Ground-state phase diagram of the Ising model on the strained honeycomb lattice

The infinite strained honeycomb lattice has sites (0,0), (0,2), repeated with periods (1,3) and (−1,3), with metric R² = 4x² + y². Each site has a spin σ = ±1, and H = Σ J σᵢσⱼ, counting each pair once, with couplings labelled by symmetry class.

class | R² | example | pairs per site
1 | 4 | (0,0) to (0,2) | 1/2
2 | 5 | (1,−1) to (0,0) | 1
4′ | 16 | (0,−4) to (0,0) | 1/2
5 | 20 | (0,0) to (2,2) | 1

Bound the ground-state energy per site, E₀, for all real J₁, J₂, J₄′ and J₅.

With spatial averages C = ⟨σᵢσⱼ⟩, the energy per site is E = (1/2)J₁C₁ + J₂C₂ + (1/2)J₄′C₄′ + J₅C₅. An inequality that holds in every state of a small cluster can be averaged over all the cluster's symmetry images. That makes it a linear constraint on these moments in any configuration, periodic or not. Below, a, b, c, … are the values on a cluster's sites, in order, and brackets give the classes of their pairs.

On the 4-site cluster a (0,2), b (0,0), c (1,−1), d (2,0) [ab in class 1; bc, cd in 2; da in 5], one of a = b, b = c, c = d, d ≠ a must fail. Their failure rates obey (1 − C₁)/2 + 2(1 − C₂)/2 + (1 + C₅)/2 ≥ 1, or L₁ = 2 − C₁ − 2C₂ + C₅ ≥ 0.
On the 4-site cluster a (0,0), b (0,2), c (1,3), d (1,−1) [ab in 1; bc, da in 2; cd in 4′], one of a = b, b = c, c ≠ d, d = a must fail. Their failure rates obey (1 − C₁)/2 + 2(1 − C₂)/2 + (1 + C₄′)/2 ≥ 1, or L₂ = 2 − C₁ − 2C₂ + C₄′ ≥ 0.
On the sites of L₁, one of a = b, b ≠ c, c ≠ d, d ≠ a must fail. Their failure rates obey (1 − C₁)/2 + 2(1 + C₂)/2 + (1 + C₅)/2 ≥ 1, or L₃ = 2 − C₁ + 2C₂ + C₅ ≥ 0.
On the sites of L₂, one of a = b, b ≠ c, c ≠ d, d ≠ a must fail. Their failure rates obey (1 − C₁)/2 + 2(1 + C₂)/2 + (1 + C₄′)/2 ≥ 1, or L₄ = 2 − C₁ + 2C₂ + C₄′ ≥ 0.
On the parallelogram a (2,2), b (1,3), c (1,−1), d (0,0) [ab, cd in 2; bc in 4′; da in 5], one of a = b, b = c, c = d, d ≠ a must fail. Their failure rates obey 2(1 − C₂)/2 + (1 − C₄′)/2 + (1 + C₅)/2 ≥ 1, or L₅ = 2 − 2C₂ − C₄′ + C₅ ≥ 0.
On the parallelogram a (1,−1), b (0,0), c (2,2), d (1,3) [ab, cd in 2; da in 4′; bc in 5], one of a = b, b = c, c = d, d ≠ a must fail. Their failure rates obey 2(1 − C₂)/2 + (1 − C₅)/2 + (1 + C₄′)/2 ≥ 1, or L₆ = 2 − 2C₂ + C₄′ − C₅ ≥ 0.
On the parallelogram a (1,3), b (1,−1), c (0,0), d (2,2) [bc, da in 2; ab in 4′; cd in 5], one of a = b, b ≠ c, c ≠ d, d ≠ a must fail. Their failure rates obey (1 − C₄′)/2 + 2(1 + C₂)/2 + (1 + C₅)/2 ≥ 1, or L₇ = 2 + 2C₂ − C₄′ + C₅ ≥ 0.
On the parallelogram a (2,2), b (0,0), c (1,−1), d (1,3) [bc, da in 2; cd in 4′; ab in 5], one of a = b, b ≠ c, c ≠ d, d ≠ a must fail. Their failure rates obey (1 − C₅)/2 + 2(1 + C₂)/2 + (1 + C₄′)/2 ≥ 1, or L₈ = 2 + 2C₂ + C₄′ − C₅ ≥ 0.
On a (0,0), b (1,−1), c (1,3), d (0,2) [da in 1; ab, cd in 2; bc in 4′], one of a = b, b = c, c = d, d ≠ a must fail. Their failure rates obey 2(1 − C₂)/2 + (1 − C₄′)/2 + (1 + C₁)/2 ≥ 1, or L₉ = 2 + C₁ − 2C₂ − C₄′ ≥ 0.
On a (1,−1), b (2,0), c (0,2), d (0,0) [cd in 1; ab, da in 2; bc in 5], one of a = b, b = c, c ≠ d, d = a must fail. Their failure rates obey 2(1 − C₂)/2 + (1 − C₅)/2 + (1 + C₁)/2 ≥ 1, or L₁₀ = 2 + C₁ − 2C₂ − C₅ ≥ 0.
On a (1,3), b (1,−1), c (0,0), d (0,2) [cd in 1; bc, da in 2; ab in 4′], one of a = b, b ≠ c, c ≠ d, d ≠ a must fail. Their failure rates obey (1 − C₄′)/2 + 2(1 + C₂)/2 + (1 + C₁)/2 ≥ 1, or L₁₁ = 2 + C₁ + 2C₂ − C₄′ ≥ 0.
On a (0,2), b (2,0), c (1,−1), d (0,0) [da in 1; bc, cd in 2; ab in 5], one of a = b, b ≠ c, c ≠ d, d ≠ a must fail. Their failure rates obey (1 − C₅)/2 + 2(1 + C₂)/2 + (1 + C₁)/2 ≥ 1, or L₁₂ = 2 + C₁ + 2C₂ − C₅ ≥ 0.

These, with the obvious 1 + C₁ ≥ 0, 1 − C₁ ≥ 0, 1 + C₄′ ≥ 0, 1 − C₄′ ≥ 0, 1 + C₅ ≥ 0 and 1 − C₅ ≥ 0, enclose a polytope with 10 vertices. As E is linear, its least value at a vertex bounds E₀ from below.

vertex | k with Lₖ = 0 | C₁ | C₂ | C₄′ | C₅ | E
I | 1, 2, 5, 6, 9, 10 | 1 | 1 | 1 | 1 | (J₁ + 2J₂ + J₄′ + 2J₅)/2
II | 3, 4, 7, 8, 11, 12 | −1 | −1 | −1 | −1 | (−J₁ − 2J₂ − J₄′ − 2J₅)/2
III | 1, 2, 3, 4 | 1 | 0 | −1 | −1 | (J₁ − J₄′ − 2J₅)/2
IV | 3, 4, 7, 8, 11, 12 | 1 | −1 | 1 | 1 | (J₁ − 2J₂ + J₄′ + 2J₅)/2
V | 1, 2, 5, 6, 9, 10 | −1 | 1 | −1 | −1 | (2J₂ − J₁ − J₄′ − 2J₅)/2
VI | 9, 10, 11, 12 | −1 | 0 | 1 | 1 | (J₄′ + 2J₅ − J₁)/2
VII | 1, 3, 5, 7 | 1 | 0 | 1 | −1 | (J₁ + J₄′ − 2J₅)/2
VIII | 2, 4, 6, 8 | 1 | 0 | −1 | 1 | (J₁ − J₄′ + 2J₅)/2
IX | 5, 7, 9, 11 | −1 | 0 | 1 | −1 | (J₄′ − J₁ − 2J₅)/2
X | 6, 8, 10, 12 | −1 | 0 | −1 | 1 | (2J₅ − J₁ − J₄′)/2

Periodic structures realize these:
I: σ = +1 everywhere.
II: σ = −1 only where y ≡ 0 mod 3 (2-site cell).
III: σ = −1 only where 3x − y ≡ 0, 10 mod 12 (4-site cell).
IV: σ = −1 only where x ≡ 0 mod 2 (4-site cell).
V: σ = −1 only where y ≡ 0, 5 mod 6 (4-site cell).
VI: σ = −1 only where x + y ≡ 0 mod 4 (4-site cell).
VII: σ = −1 only where x ≡ 0, 1 mod 4 (8-site cell).
VIII: σ = −1 only where y ≡ 0, 2, 3, 5 mod 12 (8-site cell).
IX: σ = −1 only where y ≡ 0, 1 mod 4 (8-site cell).
X: σ = −1 only where 3x + 2y ≡ 0, 1, 3, 10 mod 12 (8-site cell).

As all 10 are realized, the bound is always exact. A realized vertex is a ground state wherever no adjacent vertex (in brackets) is lower, for example:
VIII: J₂ + J₄′ ≥ 0 (I), J₁ + J₂ + 2J₅ ≤ 0 (II), J₅ ≤ 0 (III), J₄′ ≥ J₂ (IV), J₂ ≥ J₁ + 2J₅ (V), J₁ ≤ 0 (X).
IX: J₁ + J₂ + 2J₅ ≥ 0 (I), J₂ + J₄′ ≤ 0 (II), J₁ + 2J₅ ≥ J₂ (IV), J₂ ≥ J₄′ (V), J₅ ≥ 0 (VI), J₁ ≥ 0 (VII).
X: J₁ + J₂ + J₄′ ≥ 0 (I), J₂ + 2J₅ ≤ 0 (II), J₁ + J₄′ ≥ J₂ (IV), J₂ ≥ 2J₅ (V), J₄′ ≥ 0 (VI), J₁ ≥ 0 (VIII).

The last table starts from the box in which each moment has its own range, and admits the Lₖ by cluster size. It counts the region's vertices and those that a structure realizes. The searches whose results were kept took 0.02 s, with candidate clusters and inequalities already listed.

inequalities | vertices | realized | relative volume
none | 16 | 4 | 2.00
up to 4 sites | 10 | 10 | 1.00